Weighted Anderson clusters for a spin-½ Heisenberg strip with five sites, one square and two octagons per cell

Each cell n ∈ ℤ has spins aₙ, bₙ, cₙ, dₙ and fₙ of length ½ (ħ = 1), and

H = Σₙ [aₙ·bₙ + cₙ·dₙ + aₙ·dₙ + bₙ·fₙ + fₙ·cₙ₊₁ + cₙ·aₙ₊₁ + dₙ·bₙ₊₁].

Bound the ground-state energy per cell, e, by sharing each coupling among its copies in a finite cluster, equally and then optimally.

Gaps and percentage ranges come from the printed, rounded bounds, and the ranges are rounded outwards (lower ends down, upper ends up).

If the translates of K add up to H, then e is at least K's lowest level. All bounds are verified and rounded outwards. On the consecutive sites c₁, d₁, f₁, a₂, b₂, c₂, d₂, f₂ (written c₁…f₂), equal shares give

K = a₂·b₂ + (1/2) (c₁·d₁ + c₂·d₂) + a₂·d₂ + b₂·f₂ + f₁·c₂ + c₁·a₂ + d₁·b₂.

The sectors of K begin at −3.173 for total spin 0 (14 multiplets), −2.905 for 1 (28), −1.846 for 2 (20), −0.586 for 3 (7) and 1.75 for 4 (1). So e ≥ −3.173.

The lowest multiplet has ⟨c₁·d₁⟩ = −0.51 and ⟨c₂·d₂⟩ = −0.15. To first order, moving part of a positive coupling to a copy with a higher mean raises the level. Optimizing and rounding gives

K = a₂·b₂ + c₂·d₂ + a₂·d₂ + b₂·f₂ + f₁·c₂ + c₁·a₂ + d₁·b₂.

The sectors of K begin at −3.0873 for total spin 0, −2.998 for 1, −2.107 for 2, −0.571 for 3 and 1.75 for 4. So e ≥ −3.088.

Matrix-product states of bond dimension χ give e ≤ −2.162 (χ = 2), −2.458 (χ = 4), −2.600 (χ = 8), −2.625 (χ = 16), −2.635 (χ = 32) and −2.637 (χ = 48). For 12 of the 29 clusters tried, picked by their results, the table has the lower bound with equal shares, that level's total spin, and the bound with optimized shares. A gap is the distance to −2.637 as a fraction of |e| ≈ 2.637.

cluster | spins | states | equal shares | total spin | gap | optimized | gap | time
d₁…a₃ | 8 | 256 | −3.003 | 0 | 14% | −3.003 | 14% | 0.01 s
a₁…d₂ | 9 | 512 | −3.121 | ½ | 18% | −3.072 | 16% | 0.04 s
b₁…f₂ | 9 | 512 | −3.026 | ½ | 15% | −3.011 | 14% | 0.04 s
c₁…a₃ | 9 | 512 | −3.068 | ½ | 16% | −2.922 | 11% | 0.04 s
d₁…b₃ | 9 | 512 | −3.068 | ½ | 16% | −2.922 | 11% | 0.04 s
f₁…c₃ | 9 | 512 | −3.026 | ½ | 15% | −3.011 | 14% | 0.03 s
c₁…b₃ | 10 | 1024 | −3.237 | 0 | 23% | −2.874 | 9.0% | 0.1 s
f₁…f₃ | 11 | 2048 | −2.924 | ½ | 11% | −2.820 | 6.9% | 0.1 s
b₁…c₃ | 12 | 4096 | −3.060 | 0 | 16% | −2.815 | 6.8% | 0.4 s
d₁…a₄ | 13 | 8192 | −2.842 | ½ | 7.8% | −2.771 | 5.1% | 0.3 s
c₁…f₃ | 13 | 8192 | −2.885 | ½ | 9.4% | −2.769 | 5.0% | 0.4 s
c₁…a₄ | 14 | 16384 | −2.892 | 0 | 9.7% | −2.751 | 4.3% | 2 s

So −2.751 ≤ e ≤ −2.637. The lower bound comes from the row c₁…a₄, whose shares are listed below. Optimized, f₁…f₃ already beats the −2.842 of 13 spins with equal shares. The cluster a₁…d₂, which cuts f₀·c₁, c₀·a₁, d₀·b₁ on the left and b₂·f₂, c₂·a₃, d₂·b₃ on the right, leaves an optimized gap of 0.435, which is 1.5 times the 0.285 of c₁…a₃, which cuts a₁·d₁, b₁·f₁, f₀·c₁ on the left and a₃·b₃, a₃·d₃, f₂·c₃, d₂·b₃ on the right.

On c₁…a₄, the rounded shares below, listed from left to right, prove e ≥ −2.751. At the optimum, some state of the lowest level gives all copies of a term one mean. The means are uncertified.

term | copies' means at equal shares | new shares | common mean at the optimum | trial state
aₙ·bₙ | −0.34, −0.27 | 0.66, 0.34 | −0.346 | −0.372
cₙ·dₙ | −0.54, −0.21, −0.23 | −0.02, 0.64, 0.38 | −0.355 | −0.372
aₙ·dₙ | −0.45, −0.60 | 0.77, 0.23 | −0.405 | −0.361
bₙ·fₙ | −0.41, −0.57 | 0.72, 0.28 | −0.433 | −0.409
fₙ·cₙ₊₁ | −0.66, −0.42 | 0.33, 0.67 | −0.446 | −0.409
cₙ·aₙ₊₁ | −0.35, −0.19, −0.50 | 0.27, 0.42, 0.31 | −0.379 | −0.358
dₙ·bₙ₊₁ | −0.40, −0.31 | 0.36, 0.64 | −0.386 | −0.358

The classical energy is −1.75, so fluctuations deepen it by 50.6 to 57.2%. Linear spin-wave theory gives −2.5709, above [−2.751, −2.637].

With coupling J on dₙ·bₙ₊₁, the cluster c₁…f₂ has these rounded best shares. The upper bounds use χ ≤ 16.

J | equal-share bound | shares of cₙ·dₙ | e ≥ | e ≤
0.25 | −2.960 | 0, 1 | −2.825 | −2.429
0.5 | −3.012 | 0, 1 | −2.890 | −2.478
1.5 | −3.401 | 0.125, 0.875 | −3.349 | −2.829
2 | −3.676 | 0.25, 0.75 | −3.648 | −3.077